Exactly solvable pieces for the spin-1/2 Heisenberg model on the hyperhoneycomb lattice, J = (1, 1/3)

Spins 1/2 sit on the infinite hyperhoneycomb lattice (the three-coordinated net (10,3)-b). Its 3D cell has four sites (A1 to A4), and A2(0,1,0) is A2 shifted by (0,1,0) cells. Each cell's six bonds form two symmetry classes:
class 1, J₁ = 1: A1–A4, A2–A3 (making dimers)
class 2, J₂ = 1/3: A1–A2, A1–A2(0,1,0), A3–A4(0,0,−1), A3–A4(1,0,−1) (making chains)
H = Σ J Sᵢ·Sⱼ counts each bond once, with ħ = 1. Bound the ground-state energy per site, e.

Decimal bounds are rounded outwards (lower ones down, upper ones up). Gaps and percentages come from the printed numbers.

Let cₖ be the mean of ⟨S·S⟩ over class k. The classes have 1/2 and 1 bonds per site, so e = (1/2)c₁ + (1/3)c₂. An operator inequality on a small piece, averaged over its symmetry copies, constrains c₁ and c₂ in any state. Minimizing e under such constraints gives a lower bound. A piece's sites are numbered as listed, and a sum of spins shares its letter with its quantum number.

Single bonds allow −3/4 ≤ c₁, c₂ ≤ 1/4, so e ≥ −5/8, with the optimum c = (−3/4, −3/4).

Stars.
(a) On the two-arm star {A1, A2, A4}, K = S₂+S₃ and T = S₁+K give S₁·K = (1/2)T(T+1) − (1/2)K(K+1) − 3/8, with minimum −1 at (K, T) = (1, 1/2) (next 0 at (0, 1/2), then 1/2 at (1, 3/2)). Its bonds 1–3 (class 1) and 1–2 (class 2) give c₁ + c₂ ≥ −1, which the last optimum's −3/2 violates.
By c₁ ≥ −3/4 and (a), e = (1/6)c₁ + (1/3)(c₁ + c₂) ≥ −1/8 − 1/3 = −11/24, now at c = (−3/4, −1/4).

Trial states give upper bounds.
Put A2 and A4 down and A1 and A3 up in every cell. Then 2 of 2 and 4 of 4 bonds are antiparallel, so c = (−1/4, −1/4) and e ≤ −5/24 < −0.2083.
Or isolate the bonds {A1, A4} and {A2, A3}, repeated in every cell. Rotation-averaged ground states make all other bonds vanish. So e ≤ (−2 × 3/4)/4 = −3/8 = −0.375.

Each row keeps the pieces above it, except in the last column. Gaps run from the exact fractions above to the −3/8 of the product of pieces, relative to its magnitude.
pieces added | inequalities kept for these pieces (the strongest for each left side) | e ≥ | gap | e ≥ from these and single bonds
single bonds | 4 | −0.6250 | 67% | −0.6250
stars | 3 | −0.4584 | 22% | −0.4584
Of the inequalities kept in all rows together, two aren't printed above, as no bound in the table needs them.

So −0.4584 ≤ e ≤ −0.3750. The product of pieces, with c = (−3/4, 0), leaves slack 0 in c₁ ≥ −3/4 and 1/4 in (a). Multiplied by 1/6 and 1/3, that is 0% and 100% of the gap of 1/12. With e ≤ −3/8, the inequalities above force c₁ ≤ −0.250; c₂ ≤ 0.000.

Varying J₂ alone also uses:
  2c₂ ≥ −1, from equal weights on the two-arm star {A1, A2, A2(0,1,0)}
  c₁ + 2c₂ ≥ −5/4, from equal weights on the three-arm star {A1, A2, A4, A2(0,1,0)}
The bound is then a broken line:
J₂ | optimal c | e ≥
0 to 1 | (−3/4, −1/4) | −3/8 − (1/4)J₂
1 to 2 | (−1/4, −1/2) | −1/8 − (1/2)J₂